Temple and Schur bounds for V₄ as a butterfly

Sites 1, 3, 4 are V³⁺ (s = 1); site 2 is V⁴⁺ (s = 1/2). H = Σ J Sᵢ·Sⱼ over 5 bonds (model values, cm⁻¹):
J = 80 on 2–4
J = 50 on 2–3
J = 30 on 1–3, 1–4
J = 18 on 1–2
Bound E(S), the lowest energy of total spin S, and find the ground state's spin.

Bounds are rounded outwards (lower ones down, upper ones up), and the terms of Schur's sum are rounded up. Errors and differences come from the printed numbers.

With S(…) summing spins, H is H₀ = 50 S₂·S(3,4) + 30 S₁·S(2,3,4) plus V = −12 S₁·S₂ + 30 S₂·S₄. If S(3,4) and S(2,3,4) have spins a and b, H₀ has Kambe's levels ε = −25 a(a+1) + 10 b(b+1) + 15 S(S+1) − 48.75. Piece by piece,
  −12 S₁·S₂ ≥ −12×1×(1/2) = −6
  30 S₂·S₄ ≥ −30×(1/2)×(1 + 1) = −30
So V ≥ −6 − 30 = −36.

By Weyl, a sector's nth level is at least its nth ε − 36; ρ is this bound for n = 2. Its first Kambe state has ⟨H⟩ = η ≥ E, where each bond of V adds J × projection factors × the dot product of the groups it joins. V's squared elements w to other states follow from 6j symbols, and only nonzero ones are listed. Temple gives E ≥ η − Σw/(ρ − η) if η < ρ. The Schur complement gives E ≥ L if L < ρ and Σ w/(ε − 36 − L) ≤ η − L.

S = 1/2, 4 multiplets: (a, b) = (2, 3/2) at ε = −150, (1, 1/2) at −80, (1, 3/2) at −50, (0, 1/2) at −30.
  η = −150 − 12×(−1/5)×(−5/2) + 30×(1/2)×(−3/2) = −178.5, and ρ = −116.
  To (1, 3/2) at −50: w = 30²×5/16 = 281.25
  Temple: E ≥ −178.5 − 281.25/62.5 ≥ −183.00.
  Schur: L = −181.45 works, as 281.25/95.45 ≤ 2.947 ≤ 2.95.

S = 3/2, 5 multiplets: (a, b) = (2, 3/2) at ε = −105, (2, 5/2) at −55, (1, 1/2) at −35, (1, 3/2) at −5, …
  η = −105 − 12×(−1/5)×(−1) + 30×(1/2)×(−3/2) = −129.9, and ρ = −91.
  To (2, 5/2) at −55: w = 12²×9/25 = 51.84
  To (1, 3/2) at −5: w = 30²×5/16 = 281.25
  Temple: E ≥ −129.9 − 333.09/38.9 ≥ −138.47.
  Schur: L = −134.13 works, as 51.84/43.13 + 281.25/93.13 ≤ 1.202 + 3.02 = 4.222 ≤ 4.23.

Diagonalization certifies −180.40679 ≤ E(1/2) ≤ −180.40678. Errors from that upper end, relative to η − E ≈ −178.5 + 180.40678 = 1.90678, with Schur and Ritz keeping the lowest Kambe states exactly:
  Weyl: ≥ −186 (293%)
  Temple: ≥ −183.00 (136%)
  1 state: ≥ −181.45 (55%), ≤ −178.5 (100%)
  2 states: ≥ −181.46 (55%), ≤ −178.50 (100%)
  3 states: ≥ −180.40686 (<0.01%), ≤ −180.40660 (<0.01%)
Schur's bound holds at every size, but need not rise with it.
Second-order perturbation theory, −178.5 − 281.25/100 ≈ −181.31, is too low by 47% of η − E.

For other spins Weyl gives E(5/2) ≥ −66 from (2, 3/2), E(7/2) ≥ 89 from (2, 5/2). So S = 1/2 is lowest, by between −134.13 + 180.40678 = 46.27678 and −129.9 + 180.40679 = 50.50679 cm⁻¹.